Weighted cluster bounds for the spinless t–V model on the martini lattice at n = 1/2

Spinless fermions move on an infinite two-dimensional lattice with sites A, B, C and D in each cell. Each cell's bonds, with the far end's cell offset in brackets, are of two types:
  α (spokes): A–B, C–A(1,0), D–A(0,1), with t = 1
  β (triangles): B–C, B–D, C–D, with t = 1.5
Each site has three bonds.

  H = Σ_bonds [−t T_ij + V q_i q_j],

with T_ij = c†_i c_j + h.c. and q_i = n_i − ½. Here V = 1. There are n = 1/2 fermions per site, or 2 per cell, and e is the ground-state energy per site. How well do clusters of 2 to 14 sites bound e from below?

Bounds are rounded outwards (lower ones down, upper ones up). Unless stated otherwise, gaps and percentages come from the printed numbers.

Single bonds. First write H as a sum of two-site operators h.
  α, 3 per cell (1 = A, 2 = B): h = −T_12 + q_1 q_2. With N = 0 to 2 fermions the lowest levels are 0.25, −1.25 and 0.25.
  β, 3 per cell (1 = B, 2 = C): h = −1.5 T_12 + q_1 q_2. The levels are 0.25, −1.75 and 0.25.
The minima add, so e ≥ [3 × (−1.25) + 3 × (−1.75)]/4 = −2.2500.

Upper bounds come from trial states. Uncorrelated sites, filled at random, have energy 0. A Hartree–Fock state with about equal densities on equivalent sites gives e ≤ −1.0728. Separate strips holding 11/12 of the bonds, in matrix-product states of bond dimension 20, give e ≤ −1.0477. A gap is the distance from a lower bound to −1.0728, relative to the energy 1.0728 gained over the uncorrelated sites.

Anderson's clusters. Averaging a ground state over the lattice's symmetries keeps its energy and gives equivalent terms equal means. The equivalent sites are B ~ C ~ D. So if a cluster operator h has the same total coefficient, for each type of term, as one cell of H − μ Σ q_i, then 4e = ⟨h⟩, which is at least the lowest level λ of h over all sectors of particle number. Each bound has its own best μ, and a cluster's means refer to a mixture of the lowest states of h with the right density. The table gives the lower bound on e when each total is shared equally, and when the shares are optimized. Sites are named by position, so B10 is site B of cell (1,0).
row | sites | shape | bonds | largest sector | equal weights | optimized | gap | seconds
(a) | A00 B00 C00 | path | 1α 1β | 3 | −1.5526 | −1.5526 | 45% | <0.1
(b) | A00 B00 C00 D00 | triangle, one dangling site | 1α 3β | 6 | −1.4685 | −1.2397 | 16% | <0.1
(c) | A00 B00 C00 D00 A01 | triangle, two dangling sites | 2α 3β | 10 | −1.2537 | −1.2343 | 15% | <0.1
(d) | B00 C00 D00 A01 B01 C01 | triangle, three dangling sites | 2α 4β | 20 | −1.3324 | −1.1928 | 11% | <0.1
(e) | A00 B00 C00 D00 A01 A10 | triangle, three dangling sites | 3α 3β | 20 | −1.2194 | −1.2194 | 14% | <0.1
(f) | B00 C00 D00 A01 B01 C01 D01 | two triangles | 2α 6β | 35 | −1.2208 | −1.1850 | 10% | 0.2
(g) | A00 B00 C00 D00 A01 B01 A10 | triangle, four dangling sites | 4α 3β | 35 | −1.2220 | −1.1706 | 9.1% | 0.1
(h) | B01 C01 D01 B10 C10 D10 A11 B11 | two triangles, one dangling site | 3α 6β | 70 | −1.1599 | −1.1140 | 3.8% | 0.1
(i) | A01 B01 C01 D01 A02 D10 A11 B11 | triangle, five dangling sites | 5α 3β | 70 | −1.1850 | −1.1228 | 4.7% | 0.2
(j) | B01 C01 D01 B10 C10 D10 A11 B11 C11 | two triangles, two dangling sites | 3α 7β | 126 | −1.2189 | −1.1139 | 3.8% | 0.4
(k) | A01 B01 C01 D01 A10 B10 C10 D10 A11 | two triangles, two dangling sites | 4α 6β | 126 | −1.2205 | −1.1740 | 9.4% | 0.3
(l) | B01 C01 D01 B10 C10 D10 A11 B11 C11 D11 | three triangles | 3α 9β | 252 | −1.1284 | −1.1047 | 3.0% | 0.3
(m) | A01 B01 C01 D01 A10 B10 C10 D10 A11 B11 | two triangles, three dangling sites | 5α 6β | 252 | −1.2173 | −1.1127 | 3.7% | 0.5
(n) | B00 C00 D00 A01 B01 C01 D01 A10 B10 C10 D10 A11 | three triangles, 9-ring | 6α 9β | 924 | −1.1841 | −1.1646 | 8.6% | 0.5
(o) | A01 B01 C01 D01 A02 A10 B10 C10 D10 A11 B11 A20 | two triangles, five dangling sites | 7α 6β | 924 | −1.1644 | −1.1091 | 3.4% | 1
(p) | B01 C01 D01 A02 B02 C02 D02 B10 C10 D10 A11 B11 C11 D11 | four triangles | 5α 12β | 3432 | −1.1537 | −1.1041 | 2.9% | 8
(q) | B01 C01 D01 A02 B02 C02 D02 D10 A11 B11 C11 D11 A12 B12 | three triangles, 9-ring, two dangling sites | 8α 9β | 3432 | −1.1528 | −1.1056 | 3.1% | 6
With equal weights (d), (f), (g), (j), (k), (m), (n), (o), (p) and (q) each lose to some smaller cluster. Optimized, (h) with 8 sites beats every equal-weight row. At equal size, optimized (g) beats (f) and (o) beats (n) despite having fewer bonds.

Number the sites as listed, from 1. Row (b) has bonds α 12, β 23 24 34. Its optimized weights, at μ = −0.22, round to
  h = −3 T_12 − 4.46(T_23 + T_24)/2 − 0.04 T_34 + 3 q_1 q_2 + 2.73(q_2 q_3 + q_2 q_4)/2 + 0.27 q_3 q_4 + 0.22 q_1 + 0.67 q_2 − 0.01(q_3 + q_4)/2.
With 0, 1, 2, … fermions the lowest levels are about 1.06, −4.961, −4.964, −4.957, 1.94. The proved minimum gives e ≥ −4.9639/4 ≥ −1.2410. A separate certificate, not shown, has less rounded coefficients, and its own minimum over all particle numbers gives −1.2397.

Row (c) has bonds α 12 45, β 23 24 34. Its optimized weights, at μ = −0.01, round to
  h = −3(T_12 + T_45)/2 − 2.35(T_23 + T_34)/2 − 2.15 T_24 + 3(q_1 q_2 + q_4 q_5)/2 + 1.83(q_2 q_3 + q_3 q_4)/2 + 1.17 q_2 q_4 + 0.01(q_1 + q_5)/2 − 0.03(q_2 + q_4)/2 + 0.06 q_3.
The levels are about 1.48, −3.64, −4.937, −4.937, −3.00, 1.52. The proved minimum gives e ≥ −4.9371/4 ≥ −1.2343.

Row (d) has bonds α 34 45, β 12 13 23 56. Its optimized weights, at μ = 1.11, round to
  h = −2 T_34 − T_45 − 0.86 T_12 − 3.64(T_13 + T_23)/2 + 2.17 q_3 q_4 + 0.83 q_4 q_5 + 0.64 q_1 q_2 + 2.36(q_1 q_3 + q_2 q_3)/2 − 1.11 q_4 − 1.73(q_1 + q_2)/2 − q_3 − 0.6 q_5.
The levels are about 3.72, −2.53, −4.770, −4.775, −4.775, −4.62, −0.72. The proved minimum gives e ≥ −4.7748/4 = −1.1937. A separate certificate with less rounded coefficients gives −1.1928.

Row (h) has bonds α 27 67 78, β 12 13 23 45 46 56. In its certificate, at μ = 1.56, h is the sum over rows of the coefficient times the average of the operators.
operators | equal share | mean at equal shares (uncertified) | optimized coefficient, rounded
T_ij on α bonds, total −3:
  T_27, T_67 | 2/3 | 0.55 | −2.14
  T_78 | 1/3 | 0.49 | −0.86
T_ij on β bonds, total −4.5:
  T_12, T_23, T_46, T_56 | 2/3 | 0.45 | −3.3
  T_13, T_45 | 1/3 | 0.81 | −1.2
q_i q_j on α bonds, total 3:
  q_2 q_7, q_6 q_7 | 2/3 | −0.10 | 2.5
  q_7 q_8 | 1/3 | −0.04 | 0.5
q_i q_j on β bonds, total 3:
  q_1 q_2, q_2 q_3, q_4 q_6, q_5 q_6 | 2/3 | −0.05 | 2.1
  q_1 q_3, q_4 q_5 | 1/3 | −0.15 | 0.9
q_i on B, C and D, total −4.68:
  q_1, q_3, q_4, q_5 | 4/7 | −0.10 | −2.49
  q_2, q_6 | 2/7 | −0.07 | −2.02
  q_8 | 1/7 | 0.27 | −0.17
The terms that leave no choice add −1.56 q_7.
The levels are about 4.62, 0.13, −2.67, −4.457, −4.458, −4.457, −4.32, −3.62, −1.62. The proved minimum gives e ≥ −4.4581/4 ≥ −1.1146. A separate certificate with less rounded coefficients gives −1.1140. Equal weights let ⟨q_8⟩ exceed ⟨q_1⟩ by 0.37, and the optimum brings both to about −0.07.

Reweighting (h) gains 0.0459, or 53% of its gap at equal weights. By the unrounded bounds of separate runs, reweighting only T_ij gives 81% of that gain, only q_i gives 70% and only q_i q_j gives 63%. Reweighting all but T_ij gives 94%, all but q_i gives 85% and all but q_i q_j gives 99%.

The gap 0.0412 of (h) splits among the terms of H by the difference of their uncertified means:
term | coefficient per site | mean in the bound | in the best trial state | part of the gap
T_ij on α bonds | −0.75 | 0.4888 | 0.4212 | 0.051
T_ij on β bonds | −1.125 | 0.5524 | 0.5778 | −0.029
q_i q_j on α bonds | 0.75 | −0.0897 | −0.0665 | 0.017
q_i q_j on β bonds | 0.75 | −0.0781 | −0.0761 | 0.002

Result: −1.1041 ≤ e ≤ −1.0728, a gap of 2.9%. The lower bound comes from row (p), by a separate certificate that is not shown.